Three-spin clusters in a Heisenberg magnet on a ring of nine sites

Site i has spin sᵢ and spin vector Sᵢ (ħ = 1). Enclose the lowest eigenvalue E₀ of
  (a) H = 4S₁·S₂ + 4S₁·S₉ − S₂·S₃ − S₃·S₄ + 4S₄·S₅ + 4S₅·S₆ − S₆·S₇ + 4S₇·S₈ − S₈·S₉, with all spins 1/2
  (b) H = S₁·S₂ + 4S₁·S₉ + 2S₂·S₃ + 2S₃·S₄ + 4S₄·S₅ + 2S₅·S₆ + 4S₆·S₇ + 4S₇·S₈ + S₈·S₉, with all spins 1/2
  (c) H = S₁·S₂ + 2S₁·S₉ + 3S₂·S₃ + 3S₃·S₄ + 3S₄·S₅ + 3S₅·S₆ + S₆·S₇ + 2S₇·S₈ + 2S₈·S₉, with all spins 1/2

Bounds are rounded outwards (lower ones down, upper ones up). Percentages come from the rounded numbers as printed.

(a) Giving each term its own lowest eigenvalue, E₀ ≥ −16. On the doublets of three spins ½, the swaps 2Sᵢ·Sⱼ + ½ act as reflections in mirrors 60° apart. So a cluster with couplings u, v, w has the levels −(u + v + w)/4 ± R/2, with R² = u² + v² + w² − uv − uw − vw, and a quartet at (u + v + w)/4. Split H into these parts:
  −S₂·S₃ ≥ −1/4
  −S₃·S₄ ≥ −1/4
  4S₁·S₂ + 4S₁·S₉ has R² = 16 + 16 − 16 = 16, minimum −4
  4S₄·S₅ + 4S₅·S₆ has R² = 16, minimum −4
  −S₆·S₇ + 2S₇·S₈ has R² = 1 + 4 + 2 = 7, minimum −1/4 − √7/2
  2S₇·S₈ − S₈·S₉ has R² = 4 + 1 + 2 = 7, minimum −1/4 − √7/2
The shared terms add up: 2 + 2 = 4 for S₇·S₈. So E₀ ≥ −9 − √7 ≥ −11.6458.

For an upper bound, take the state with
  S₂ + S₉ (spin 1) and S₁ coupled to spin 1/2 up, with scalar product −1 and ⟨S₁ᶻ⟩ = −1/6, ⟨S₂ᶻ⟩ = ⟨S₉ᶻ⟩ = 1/3
  S₄ + S₆ (spin 1) and S₅ coupled to spin 1/2 up, with scalar product −1 and ⟨S₄ᶻ⟩ = ⟨S₆ᶻ⟩ = 1/3, ⟨S₅ᶻ⟩ = −1/6
  the singlet S₇·S₈ = −3/4
  S₃ᶻ = 1/2
In a group of sites at its largest spin p, Sᵢ acts as sᵢ/p times the group's spin, and an inner bond gives sᵢsⱼ. The moments follow from a rule: if spins p and q are coupled to total spin S with Sᶻ = S, the first has the mean z component [S(S+1) + p(p+1) − q(q+1)]/(2S + 2). A bond between separate factors of the state gives ⟨Sᵢᶻ⟩⟨Sⱼᶻ⟩. This gives ⟨H⟩ = 4·(−1/2) + 4·(−1/2) − (1/3)·(1/2) − (1/2)·(1/3) + 4·(−1/2) + 4·(−1/2) + 4·(−3/4) = −34/3 ≤ −11.3333.

Hence −11.6458 ≤ E₀ ≤ −11.3333, a gap of 2.8% of the trial energy's depth below the spectrum's mean (at 0). Numerically (uncertified) E₀ ≈ −11.4057, so the lower bound has 77% of the slack.

(b) Term by term, E₀ ≥ −18. Split H into these parts:
  S₁·S₂ + 2S₁·S₉ has R² = 1 + 4 − 2 = 3, minimum −3/4 − √3/2
  2S₁·S₉ + S₈·S₉ has R² = 4 + 1 − 2 = 3, minimum −3/4 − √3/2
  2S₂·S₃ + (4/3)S₃·S₄ has R² = 4 + 16/9 − 8/3 = 28/9, minimum −5/6 − √7/3
  (2/3)S₃·S₄ + S₄·S₅ has R² = 4/9 + 1 − 2/3 = 7/9, minimum −5/12 − √7/6
  3S₄·S₅ + 2S₅·S₆ has R² = 9 + 4 − 6 = 7, minimum −5/4 − √7/2
  4S₆·S₇ + 4S₇·S₈ has R² = 16, minimum −4
Here 2 + 2 = 4 for S₁·S₉; 4/3 + 2/3 = 2 for S₃·S₄; 1 + 3 = 4 for S₄·S₅. So E₀ ≥ −8 − √3 − √7 ≥ −12.3779.

For an upper bound, take the state with
  S₆ + S₈ (spin 1) and S₇ coupled to spin 1/2 up, with scalar product −1 and ⟨S₆ᶻ⟩ = ⟨S₈ᶻ⟩ = 1/3, ⟨S₇ᶻ⟩ = −1/6
  the singlets S₁·S₉ = S₂·S₃ = S₄·S₅ = −3/4
This gives ⟨H⟩ = 4·(−3/4) + 2·(−3/4) + 4·(−3/4) + 4·(−1/2) + 4·(−1/2) = −23/2 = −11.5.

Hence −12.3779 ≤ E₀ ≤ −11.5, a gap of 7.6% of the trial energy's depth below the spectrum's mean (at 0). Numerically E₀ ≈ −11.8859, so the lower bound has 56% of the slack.

(c) Term by term, E₀ ≥ −15. Split H into these parts:
  S₁·S₂ + S₁·S₉ has R² = 1 + 1 − 1 = 1, minimum −1
  S₁·S₉ + S₈·S₉ has R² = 1, minimum −1
  3S₂·S₃ + 3S₃·S₄ has R² = 9 + 9 − 9 = 9, minimum −3
  3S₄·S₅ + 3S₅·S₆ has R² = 9, minimum −3
  S₆·S₇ + S₇·S₈ has R² = 1, minimum −1
  S₇·S₈ + S₈·S₉ has R² = 1, minimum −1
Here 1 + 1 = 2 for S₁·S₉, S₈·S₉, S₇·S₈. So E₀ ≥ −10.

For an upper bound, take 3a + 3b − 2c + d, where a = (1,9)(2,3)(4,5)(7,8), b = (1,9)(3,4)(5,6)(7,8), c = (1,9)(2,3)(5,6)(7,8), d = (1,7)(2,3)(5,6)(8,9) are products of singlets (↑↓ − ↓↑)/√2, with the free spin up. Between two of them, Sᵢ·Sⱼ is −3/4 or 3/4 times the overlap if their bonds link i to j in an odd or even number of steps, and otherwise 0. So
  ⟨a|H|a⟩ = (3/4)(−2 − 3 − 3 − 2) = −15/2
  ⟨a|b⟩ = 1/4, ⟨a|H|b⟩ = (3/16)(−2 − 3 − 3 − 3 − 3 − 2) = −3
  ⟨a|c⟩ = −1/2, ⟨a|H|c⟩ = (−3/8)(−2 − 3 − 3 − 3 − 2) = 39/8
  ⟨a|d⟩ = 1/4, ⟨a|H|d⟩ = (3/16)(−2 − 3 − 3 − 3 − 2 − 2) = −45/16
  ⟨b|H|b⟩ = (3/4)(−2 − 3 − 3 − 2) = −15/2
  ⟨b|c⟩ = −1/2, ⟨b|H|c⟩ = (−3/8)(−2 − 3 − 3 − 3 − 2) = 39/8
  ⟨b|d⟩ = 1/4, ⟨b|H|d⟩ = (3/16)(−2 − 3 − 3 − 3 − 2 − 2) = −45/16
  ⟨c|H|c⟩ = (3/4)(−2 − 3 − 3 − 2) = −15/2
  ⟨c|d⟩ = −1/2, ⟨c|H|d⟩ = (−3/8)(−2 − 3 − 3 − 2 − 2) = 9/2
  ⟨d|H|d⟩ = (3/4)(−3 − 3 − 2) = −6
and ⟨H⟩ = [9·(−15/2) + 18·(−3) − 12·(39/8) + 6·(−45/16) + 9·(−15/2) − 12·(39/8) + 6·(−45/16) + 4·(−15/2) − 4·(9/2) − 6]/[9 + 18·(1/4) − 12·(−1/2) + 6·(1/4) + 9 − 12·(−1/2) + 6·(1/4) + 4 − 4·(−1/2) + 1] = −1575/178 ≤ −8.8483.

Hence −10 ≤ E₀ ≤ −8.8483, a gap of 13% of the trial energy's depth below the spectrum's mean (at 0). Numerically E₀ ≈ −9.1139, so the lower bound has 77% of the slack.